# Squares that vanish on the high-spin state: the three half-filled orbitals of CrF at 1.78 Å, taken as a quartet

CrF, with its nuclei 1.78 Å apart along z. We keep 3 electrons in 3 localized ROHF/def2-TZVP orbitals of the quartet, and freeze the other 30. Half filled in the mean field: 1 = dyz(Cr), 2 = s(Cr), 3 = dxy(Cr).

H = Σ h_pq E_pq + ½ Σ (pq|rs) (E_pq E_rs − δ_qr E_ps), where E_pq = a†_p↑ a_q↑ + a†_p↓ a_q↓. It is defined by these rounded integrals, in millihartree, with h_pq = h_qp and (pq|rs) = (qp|rs) = (rs|pq). Any others are zero.
h11 = −1621, h22 = −976, h33 = −1574
(11|11) = 801, (11|22) = 362, (11|33) = 732, (22|22) = 302, (22|33) = 359, (33|33) = 786
(12|12) = 11, (13|13) = 31, (23|23) = 8

Proved bounds are rounded outwards. Means, estimates and other approximate numbers below are rounded one at a time, so a list of them can miss its exact total in the last digit, and one that shows as zero may just be small.

The determinant |↑↑↑⟩, with every spin up, is the only one with its spin, so it is an exact eigenstate. Its energy is E₀ = −1621 − 976 − 1574 + 362 + 732 + 359 − 11 − 31 − 8 = −2768. Is it the lowest state of 3 electrons, and by how much? The aim is to decide that by writing H − E₀ as a sum of squares |A|² = A†A with nothing left over.

Diagonalizing in floating point finds no lower state, so try to prove that there is none.

## Which squares can appear

The squares must add up to zero in this state, so each A must annihilate it. Write E12 for E_pq with p = 1 and q = 2, n1 = E11 and T12 = E12 + E21. The state has no singlet pair to remove and no room to add one, so P_pp = a_p↓ a_p↑ and P_pq = a_q↓ a_p↑ + a_p↓ a_q↑ annihilate it, and so do their adjoints. No electron can move either, so E_pq − δ_pq annihilates it too. Operators that remove a triplet pair don't, so the repulsion of triplet pairs has to be disposed of in some other way. Between the pairs pq and rs it is (pr|qs) − (ps|qr), with the lower triangle
12: 351
13: 0, 701
23: 0, 0, 351

## Cancelling the triplet repulsion

Each electron has two partners, so for any symmetric matrix λ we may subtract λ(1) + λ(2) from the repulsion of every pair if we add 2 λ to h. With three orbitals, λ has just as many elements as the triplet matrix, and cancels it exactly. The diagonal needs λ_pp + λ_qq = (pp|qq) − (pq|pq), and the rest λ_pq = (pq|rr) − (pr|rq), where r is the third orbital:
λ11 = 350.5, λ22 = 0.5, λ33 = 350.5

What remains is H − E₀ = Σ M_xy P_x†P_y + f. Between the pairs pq and rs, M is half of (pr|qs) + (ps|qr) for the shifted repulsion:
P11: 100
P22: 11, 301
P33: 31, 8, 85
P12: 0, 0, 0, 11
P13: 0, 0, 0, 0, 31
P23: 0, 0, 0, 0, 0, 8
The one-electron part f vanishes in the high-spin state. With its highest level taken as zero, it is
f = 149 − 47 n1 − 102 n2

## Paying for the one-electron part

Let N_s = Σ |P_pp|² + ½ Σ_{p<q} |P_pq|² count the singlet pairs. It equals (3.75 − S(S + 1))/2 for total spin S, and so does the same sum for the adjoints. Call the margin of a matrix the largest γ for which its quadratic form is still a sum of squares after subtracting γ N_s. It is the lowest eigenvalue between normalized pairs, which we round down and check exactly. M has the margin 16, but f favours pairing the electrons in its lowest eigenvectors, and has to be paid for first.

The squares of the adjoints supply one-electron terms. For different p, q and r,
P_pp P_pp† − P_pp† P_pp = 1 − n_p
P_pq P_pq† − P_pq† P_pq = 2 − n_p − n_q
P_pq P_pp† − P_pp† P_pq = −E_pq
P_rq P_rp† − P_rp† P_rq = −E_pq
So look for a symmetric Q with Σ Q_xy (P_y P_x† − P_x† P_y) = f, up to a multiple of the fixed number of electrons. Then what remains is Σ Q_xy P_y P_x† + Σ (M − Q)_xy P_x†P_y. The simplest solution pays for each level with its own P_pp, and for each hop with the P_pp of the lower of its two orbitals:
Q(P11, P11) = 47, Q(P22, P22) = 102
Q has the margin 0 and M − Q has 16, so H − E₀ ≥ 16 N_s.

There are more unknowns than equations, so the other pairs can share the load. A numerical search for the largest total margin reaches about 16.0 (computed, not proved), and its rounded Q gains nothing over the simplest solution, so we keep the simplest one.

## Result

So it is proved that the multiplet with S = 3/2 is the only ground state of this Hamiltonian, as Hund's first rule would suggest, with the energy −2768 exactly, and that every other spin lies above it by at least the amount in the table. Only these orbitals take part, and they were optimized for one spin, so this doesn't settle the molecule's own spin.
The last column comes from diagonalizing in floating point, and isn't part of the proof.

| S | N_s | lower bound on its energy minus E₀ | computed |
| --- | --- | --- | --- |
| 1/2 | 1.5 | 24 | 28.3 |

# The same method for the three half-filled orbitals of MnOCl⁻ with its Mn–O bond stretched to 1.85 Å, taken as a quartet

MnOCl⁻, linear at the metal, with its Mn–O bond stretched from 1.63 to 1.85 Å. It lies along z. We keep 3 electrons in 3 localized ROHF/def2-SVP orbitals of the quartet, and freeze the other 48. Half filled in the mean field: 1 = dδ(Mn), 2 = d(Mn), 3 = dyz(Mn).

H = Σ h_pq E_pq + ½ Σ (pq|rs) (E_pq E_rs − δ_qr E_ps), where E_pq = a†_p↑ a_q↑ + a†_p↓ a_q↓. It is defined by these rounded integrals, in millihartree, with h_pq = h_qp and (pq|rs) = (qp|rs) = (rs|pq). Any others are zero.
h11 = −1921, h22 = −1896, h33 = −1891, h12 = −2
(11|11) = 871, (11|22) = 793, (11|33) = 792, (22|22) = 816, (22|33) = 787, (33|33) = 847
(12|12) = 26, (13|13) = 33, (23|23) = 22
(11|12) = 2, (22|12) = 3
(13|23) = 1

The determinant |↑↑↑⟩, with every spin up, is the only one with its spin, so it is an exact eigenstate. Its energy is E₀ = −1921 − 1896 − 1891 + 793 + 792 + 787 − 26 − 33 − 22 = −3417. Is it the lowest state of 3 electrons, and by how much? The aim is to decide that by writing H − E₀ as a sum of squares |A|² = A†A with nothing left over.

Diagonalizing in floating point finds no lower state, so try to prove that there is none.

## Which squares can appear

The state has no singlet pair to remove and no room to add one, so P_pp = a_p↓ a_p↑ and P_pq = a_q↓ a_p↑ + a_p↓ a_q↑ annihilate it, and so do their adjoints. Operators that remove a triplet pair don't, so the repulsion of triplet pairs has to be disposed of in some other way. Between the pairs pq and rs it is (pr|qs) − (ps|qr), with the lower triangle
12: 767
13: 0, 759
23: 0, −1, 765

## Cancelling the triplet repulsion

Each electron has two partners, so for any symmetric matrix λ we may subtract λ(1) + λ(2) from the repulsion of every pair if we add 2 λ to h. The diagonal needs λ_pp + λ_qq = (pp|qq) − (pq|pq), and the rest λ_pq = (pq|rr) − (pr|rq), where r is the third orbital:
λ11 = 380.5, λ22 = 386.5, λ33 = 378.5, λ12 = −1

What remains is H − E₀ = Σ M_xy P_x†P_y + f. Between the pairs pq and rs, M is half of (pr|qs) + (ps|qr) for the shifted repulsion:
P11: 110
P22: 26, 43
P33: 33, 22, 90
P12: 3, 4, 1, 26
P13: 0, 0, 0, 0, 33
P23: 0, 0, 0, 0, 1, 22
The one-electron part f vanishes in the high-spin state. With its highest level taken as zero, it is
f = 48 − 37 n1 − 11 n3 − 4 T12

## Paying for the one-electron part

Let N_s = Σ |P_pp|² + ½ Σ_{p<q} |P_pq|² count the singlet pairs. It equals (3.75 − S(S + 1))/2 for total spin S, and so does the same sum for the adjoints. M has the margin 30.8, but f favours pairing the electrons in its lowest eigenvectors, and has to be paid for first.

The simplest solution pays for each level with its own P_pp, and for each hop with the P_pp of the lower of its two orbitals:
Q(P11, P11) = 37, Q(P33, P33) = 11, Q(P11, P12) = 4
Q has the margin −0.9 and M − Q has 26.5, so H − E₀ ≥ 25.6 N_s.

A numerical search for the largest total margin reaches about 30.8 (computed, not proved), and its rounded Q is
Q(P11, P11) = 26, Q(P22, P22) = 2, Q(P13, P13) = 13, Q(P11, P22) = 6, Q(P11, P12) = 3, Q(P13, P23) = 1
Q has the margin −1.2 and M − Q has 29.9, so H − E₀ ≥ 28.7 N_s.

## Result

So it is proved that the multiplet with S = 3/2 is the only ground state of this Hamiltonian, as Hund's first rule would suggest, with the energy −3417 exactly, and that every other spin lies above it by at least the amount in the table. Only these orbitals take part, and they were optimized for one spin, so this doesn't settle the molecule's own spin.
The last column comes from diagonalizing in floating point, and isn't part of the proof.

| S | N_s | lower bound on its energy minus E₀ | computed |
| --- | --- | --- | --- |
| 1/2 | 1.5 | 43.05 | 68.6 |

# The same method for the three half-filled orbitals of MnOCl⁻ with its Mn–O bond stretched to 2.10 Å, taken as a quartet

MnOCl⁻, linear at the metal, with its Mn–O bond stretched from 1.63 to 2.10 Å. It lies along z. We keep 3 electrons in 3 localized ROHF/def2-SVP orbitals of the quartet, and freeze the other 48. Half filled in the mean field: 1 = dxy(Mn), 2 = d(Mn), 3 = dyz(Mn).

H = Σ h_pq E_pq + ½ Σ (pq|rs) (E_pq E_rs − δ_qr E_ps), where E_pq = a†_p↑ a_q↑ + a†_p↓ a_q↓. It is defined by these rounded integrals, in millihartree, with h_pq = h_qp and (pq|rs) = (qp|rs) = (rs|pq). Any others are zero.
h11 = −1966, h22 = −1966, h33 = −1962
(11|11) = 872, (11|22) = 804, (11|33) = 800, (22|22) = 840, (22|33) = 809, (33|33) = 863
(12|12) = 27, (13|13) = 34, (23|23) = 22
(11|12) = 1, (22|12) = 1
(13|23) = 1

The determinant |↑↑↑⟩, with every spin up, is the only one with its spin, so it is an exact eigenstate. Its energy is E₀ = −1966 − 1966 − 1962 + 804 + 800 + 809 − 27 − 34 − 22 = −3564. Is it the lowest state of 3 electrons, and by how much? The aim is to decide that by writing H − E₀ as a sum of squares |A|² = A†A with nothing left over.

Diagonalizing in floating point finds no lower state, so try to prove that there is none.

## Which squares can appear

The state has no singlet pair to remove and no room to add one, so P_pp = a_p↓ a_p↑ and P_pq = a_q↓ a_p↑ + a_p↓ a_q↑ annihilate it, and so do their adjoints. Operators that remove a triplet pair don't, so the repulsion of triplet pairs has to be disposed of in some other way. Between the pairs pq and rs it is (pr|qs) − (ps|qr), with the lower triangle
12: 777
13: 0, 766
23: 0, −1, 787

## Cancelling the triplet repulsion

Each electron has two partners, so for any symmetric matrix λ we may subtract λ(1) + λ(2) from the repulsion of every pair if we add 2 λ to h. The diagonal needs λ_pp + λ_qq = (pp|qq) − (pq|pq), and the rest λ_pq = (pq|rr) − (pr|rq), where r is the third orbital:
λ11 = 378, λ22 = 399, λ33 = 388, λ12 = −1

What remains is H − E₀ = Σ M_xy P_x†P_y + f. Between the pairs pq and rs, M is half of (pr|qs) + (ps|qr) for the shifted repulsion:
P11: 116
P22: 27, 42
P33: 34, 22, 87
P12: 2, 2, 1, 27
P13: 0, 0, 0, 0, 34
P23: 0, 0, 0, 0, 1, 22
The one-electron part f vanishes in the high-spin state. With its highest level taken as zero, it is
f = 60 − 42 n1 − 18 n3 − 2 T12

## Paying for the one-electron part

Let N_s = Σ |P_pp|² + ½ Σ_{p<q} |P_pq|² count the singlet pairs. It equals (3.75 − S(S + 1))/2 for total spin S, and so does the same sum for the adjoints. M has the margin 30.3, but f favours pairing the electrons in its lowest eigenvectors, and has to be paid for first.

The simplest solution pays for each level with its own P_pp, and for each hop with the P_pp of the lower of its two orbitals:
Q(P11, P11) = 42, Q(P33, P33) = 18, Q(P11, P12) = 2
Q has the margin −0.2 and M − Q has 26.1, so H − E₀ ≥ 25.9 N_s.

A numerical search for the largest total margin reaches about 30.4 (computed, not proved), and its rounded Q is
Q(P11, P11) = 24, Q(P22, P22) = 1, Q(P13, P13) = 19, Q(P11, P22) = 5, Q(P11, P12) = 1, Q(P13, P23) = 1
Q has the margin −0.4 and M − Q has 30, so H − E₀ ≥ 29.6 N_s.

## Result

So it is proved that the multiplet with S = 3/2 is the only ground state of this Hamiltonian, as Hund's first rule would suggest, with the energy −3564 exactly, and that every other spin lies above it by at least the amount in the table. Only these orbitals take part, and they were optimized for one spin, so this doesn't settle the molecule's own spin.
The last column comes from diagonalizing in floating point, and isn't part of the proof.

| S | N_s | lower bound on its energy minus E₀ | computed |
| --- | --- | --- | --- |
| 1/2 | 1.5 | 44.4 | 71.6 |

# The same method for the three half-filled orbitals of MnOCl⁻ with its Mn–O bond stretched to 3.45 Å, taken as a quartet

MnOCl⁻, linear at the metal, with its Mn–O bond stretched from 1.63 to 3.45 Å. It lies along z. We keep 3 electrons in 3 localized ROHF/def2-SVP orbitals of the quartet, and freeze the other 48. Half filled in the mean field: 1 = dxy(Mn), 2 = d(Mn), 3 = dyz(Mn).

H = Σ h_pq E_pq + ½ Σ (pq|rs) (E_pq E_rs − δ_qr E_ps), where E_pq = a†_p↑ a_q↑ + a†_p↓ a_q↓. It is defined by these rounded integrals, in millihartree, with h_pq = h_qp and (pq|rs) = (qp|rs) = (rs|pq). Any others are zero.
h11 = −1990, h22 = −2014, h33 = −2018
(11|11) = 870, (11|22) = 808, (11|33) = 802, (22|22) = 857, (22|33) = 822, (33|33) = 869
(12|12) = 29, (13|13) = 34, (23|23) = 21

The determinant |↑↑↑⟩, with every spin up, is the only one with its spin, so it is an exact eigenstate. Its energy is E₀ = −1990 − 2014 − 2018 + 808 + 802 + 822 − 29 − 34 − 21 = −3674. Is it the lowest state of 3 electrons, and by how much? The aim is to decide that by writing H − E₀ as a sum of squares |A|² = A†A with nothing left over.

Diagonalizing in floating point finds no lower state, so try to prove that there is none.

## Which squares can appear

The state has no singlet pair to remove and no room to add one, so P_pp = a_p↓ a_p↑ and P_pq = a_q↓ a_p↑ + a_p↓ a_q↑ annihilate it, and so do their adjoints. Operators that remove a triplet pair don't, so the repulsion of triplet pairs has to be disposed of in some other way. Between the pairs pq and rs it is (pr|qs) − (ps|qr), with the lower triangle
12: 779
13: 0, 768
23: 0, 0, 801

## Cancelling the triplet repulsion

Each electron has two partners, so for any symmetric matrix λ we may subtract λ(1) + λ(2) from the repulsion of every pair if we add 2 λ to h. The diagonal needs λ_pp + λ_qq = (pp|qq) − (pq|pq), and the rest λ_pq = (pq|rr) − (pr|rq), where r is the third orbital:
λ11 = 373, λ22 = 406, λ33 = 395

What remains is H − E₀ = Σ M_xy P_x†P_y + f. Between the pairs pq and rs, M is half of (pr|qs) + (ps|qr) for the shifted repulsion:
P11: 124
P22: 29, 45
P33: 34, 21, 79
P12: 0, 0, 0, 29
P13: 0, 0, 0, 0, 34
P23: 0, 0, 0, 0, 0, 21
The one-electron part f vanishes in the high-spin state. With its highest level taken as zero, it is
f = 68 − 42 n1 − 26 n3

## Paying for the one-electron part

Let N_s = Σ |P_pp|² + ½ Σ_{p<q} |P_pq|² count the singlet pairs. It equals (3.75 − S(S + 1))/2 for total spin S, and so does the same sum for the adjoints. M has the margin 32.6, but f favours pairing the electrons in its lowest eigenvectors, and has to be paid for first.

The simplest solution pays for each level with its own P_pp, and for each hop with the P_pp of the lower of its two orbitals:
Q(P11, P11) = 42, Q(P33, P33) = 26
Q has the margin 0 and M − Q has 27.5, so H − E₀ ≥ 27.5 N_s.

A numerical search for the largest total margin reaches about 32.7 (computed, not proved), and its rounded Q is
Q(P11, P11) = 25, Q(P22, P22) = 1, Q(P33, P33) = 9, Q(P13, P13) = 18, Q(P11, P22) = 2, Q(P11, P33) = −10, Q(P22, P33) = 1
Q has the margin 0 and M − Q has 32, so H − E₀ ≥ 32 N_s.

## Result

So it is proved that the multiplet with S = 3/2 is the only ground state of this Hamiltonian, as Hund's first rule would suggest, with the energy −3674 exactly, and that every other spin lies above it by at least the amount in the table. Only these orbitals take part, and they were optimized for one spin, so this doesn't settle the molecule's own spin.
The last column comes from diagonalizing in floating point, and isn't part of the proof.

| S | N_s | lower bound on its energy minus E₀ | computed |
| --- | --- | --- | --- |
| 1/2 | 1.5 | 48 | 71.5 |